Onsager's bound for 60 line charges in a round harmonic trap

60 classical line charges (or point vortices) move in a plane: 20 of kind A (charge q = 1, stiffness s = 1), 25 of kind B (charge q = 3, stiffness s = 3) and 15 of kind C (charge q = 1, stiffness s = 6). A pair at distance r has the energy −qq′ ln r, and the trap gives each particle qsρ²/2, where ρ is its distance from the centre. Enclose the lowest energy E₀.

Bounds are rounded outwards (lower ones down, upper ones up). Percentage gaps come from the printed bounds.

Onsager's idea is to smear each charge over a disc of radius a. By Newton's theorem that can only lower the repulsions, and it adds the self-energy q²(1/8 − ½ ln a). The result is a charged fluid, whose energy is convex in its density, so it can't lie below the fluid's equilibrium.

The fluid. A layer that encloses the charge y balances at ρ² = y/s, and adds (y/2)(1 − ln(y/s)) per unit charge, whose integral is y²(3/8 − ¼ ln(y/s)). Stiffer kinds lie inside, with empty gaps between them.
kind | y | ρ | energy
C | 0 to 15 | 0 to 1.581 | 32.83
B | 15 to 90 | 2.236 to 5.477 | −3843.77
A | 90 to 110 | 9.487 to 10.488 | −3606.84
The total is −7417.78.

Smearing also raises a particle's trap energy by (1/4)qsa². The two costs are least at a² = q/s, when the disc has the fluid's density, and then total q²(3/8 − ½ ln a). The table uses the unrounded a.
kind | a | cost each | cost in all
A | 1 | 0.375 | 7.50
B | 1 | 3.375 | 84.38
C | 0.4082 | 0.82294 | 12.34
Subtracting 104.22 gives E₀ ≥ −7522.00.

The best of 300 numerical descents gives −7522.00 ≤ E₀ ≤ −7518.11. Its particles lie at these ρ:
kind | fluid | crystal | 2a | median distance to the nearest particle of any kind
A | 9.49–10.49 | 20 at 9.97–9.98 | 2.00 | 3.11
B | 2.24–5.48 | 10 at 3.07–3.10, 15 at 4.67–4.72 | 2.00 | 1.77
C | 0.00–1.58 | 4 at 0.50–0.51, 11 at 1.18–1.26 | 0.82 | 0.68

Overlapping discs account for 4.8% of the gap (uncertified, from unrounded values): 36 BB pairs within 2.00, the closest at 1.65 (4.2%) and 23 CC pairs within 0.82, the closest at 0.67 (0.6%). The rest is the smeared crystal's energy above the fluid's. Relative to Σq² = 260, the gap is 1.5%. Other shapes, each at its best size, do no better:
smearing | lower bound | gap
hollow rings | −7534.6 | 6.3%
Gaussian clouds | −7527.02 | 3.4%
discs of one radius, 0.881 | −7531.8 | 5.3%